Sharing out the kinetic energy in Li₂HeH₂⁹⁺ as a piece of the face-centred cubic lattice

Nuclei 1–5, of charges 2, 1, 1, 3, 3, are fixed at (0,1,1), (1,1,0), (1,1,2), (2,0,0) and (2,2,2), in units of 0.5/√2. An electron in ℝ³, at distances r₁, …, r₅ from them, has H = −½Δ − 2/r₁ − 1/r₂ − 1/r₃ − 3/r₄ − 3/r₅ in atomic units. How well do fragments of fewer than 5 nuclei bound its ground energy E from below?

Bounds are rounded outwards (lower ones down, upper ones up). Gaps, and the percentages of them closed, come from the printed bounds.

The point group C₂ makes the sites within {2,3} and {4,5} equivalent. The distances are
site | to 1 | to 2 | to 3 | to 4 | to 5
1 | 0 | 0.5 | 0.5 | 0.866 | 0.866
2 | 0.5 | 0 | 0.707 | 0.5 | 0.866
4 | 0.866 | 0.5 | 0.866 | 0 | 1

If H is an average of Hamiltonians with charges on fewer sites, E is at least the average of their ground energies, since H's ground state is a trial state for each of these fragments. If each fragment's weight is shared among its images under C₂, it's enough to match the total charges 2 on {1}, 2 on {2,3} and 6 on {4,5}. Single atoms do best with charge 10 each and the weights 1/5, 1/5 and 3/5, which gives E ≥ −50. For more sites, a search with linear programs picks weights, and charges in steps of 0.5. Pairs are certified in spheroidal coordinates, larger fragments by Birman–Schwinger.

With nearest-neighbour pairs:
−½Δ − 8/r₁ − 2/r₂ (sites 0.5 apart) ≥ −36.04, weight 1/4
−½Δ − 2/r₂ − 8/r₄ (sites 0.5 apart) ≥ −36.04, weight 3/4
The charges add up: (1/4)(8) = 2 on {1}; (1/4)(2) + (3/4)(2) = 2 on {2,3}; (3/4)(8) = 6 on {4,5}. So E ≥ −(1/4)(36.04) − (3/4)(36.04) ≥ −36.04.

With all pairs:
−½Δ − 5/r₁ − 5/r₄ (sites 0.866 apart) ≥ −19.22, weight 2/5
−½Δ − 5/r₂ − 5/r₅ (sites 0.866 apart) ≥ −19.22, weight 2/5
−½Δ − 5/r₄ − 5/r₅ (sites 1 apart) ≥ −18.12, weight 1/5
The charges add up: (2/5)(5) = 2 on {1}; (2/5)(5) = 2 on {2,3}; (2/5)(5) + (2/5)(5) + (1/5)(10) = 6 on {4,5}. So E ≥ −(2/5)(19.22) − (2/5)(19.22) − (1/5)(18.12) ≥ −19.00.

With triples:
−½Δ − 3/r₁ − 3.5/r₄ − 3.5/r₅ (sites 0.866, 0.866, 1 apart) ≥ −14.63, weight 1/3
−½Δ − 3.5/r₁ − 4/r₄ − 4/r₅ ≥ −17.67, weight 2/7
−½Δ − 2.5/r₂ − 3.5/r₃ − 2.5/r₄ (sites 0.707, 0.5, 0.866 apart) ≥ −14.01, weight 2/7
−½Δ − 3/r₂ − 3/r₄ − 4/r₅ (sites 0.5, 0.866, 1 apart) ≥ −16.24, weight 2/21
The charges add up: (1/3)(3) + (2/7)(3.5) = 2 on {1}; (2/7)(6) + (2/21)(3) = 2 on {2,3}; (1/3)(7) + (2/7)(8) + (2/7)(2.5) + (2/21)(7) = 6 on {4,5}. So E ≥ −(1/3)(14.63) − (2/7)(17.67) − (2/7)(14.01) − (2/21)(16.24) ≥ −15.48.

With quadruples:
−½Δ − 2.5/r₁ − 1.5/r₂ − 3/r₄ − 3.5/r₅ (sites 0.5, 0.866, 0.866, 0.5, 0.866, 1 apart) ≥ −15.77, weight 4/5
−½Δ − 2/r₂ − 2/r₃ − 2/r₄ − 2/r₅ (sites 0.707, 0.5, 0.866, 0.866, 0.5, 1 apart) ≥ −11.65, weight 1/5
The charges add up: (4/5)(2.5) = 2 on {1}; (4/5)(1.5) + (1/5)(4) = 2 on {2,3}; (4/5)(6.5) + (1/5)(4) = 6 on {4,5}. So E ≥ −(4/5)(15.77) − (1/5)(11.65) ≥ −14.95.

All 5 nuclei together, with 11 Sturmian shells each, give −14.728 ≤ E ≤ −14.701 in 2.3 s. Gaps are measured from −14.701.
fragments | site sets tried | lower | gap/(−E) | previous gap closed | added time
atoms | 3 | −50 | 240% | – | –
nearest-neighbour pairs | 2 | −36.04 | 145% | 40% | 0.5 s
all pairs | 6 | −19.00 | 29% | 80% | 0.4 s
triples | 6 | −15.48 | 5.3% | 82% | 13 s
quadruples | 3 | −14.95 | 1.7% | 68% | 21 s

By weight, the chosen pairs are 0.893 apart, against 0.717 over all 10 pairs. Searching again without one pair and its equivalents takes −19.00 to −22.70 for {4,5}, −20.76 for {1,4} and −19.15 for {2,5}. The pair bound lets each fragment choose its own state, with these uncertified moments:
state | ⟨−½Δ⟩ | ⟨1/r⟩ at 1 | ⟨1/r⟩ at 2,3 | ⟨1/r⟩ at 4,5
{1,4}, charges 5, 5 | 10.9 | 3.01 | – | 3.01
{2,5}, charges 5, 5 | 10.9 | – | 3.01 | 3.01
{4,5}, charges 5, 5 | 11.0 | – | – | 2.91
all 5 | 4.6 | 1.81 | 2.03 | 1.94
On average they pay 10.9 of kinetic energy for 29.9 of attraction, where the real state pays 4.6 for 19.3.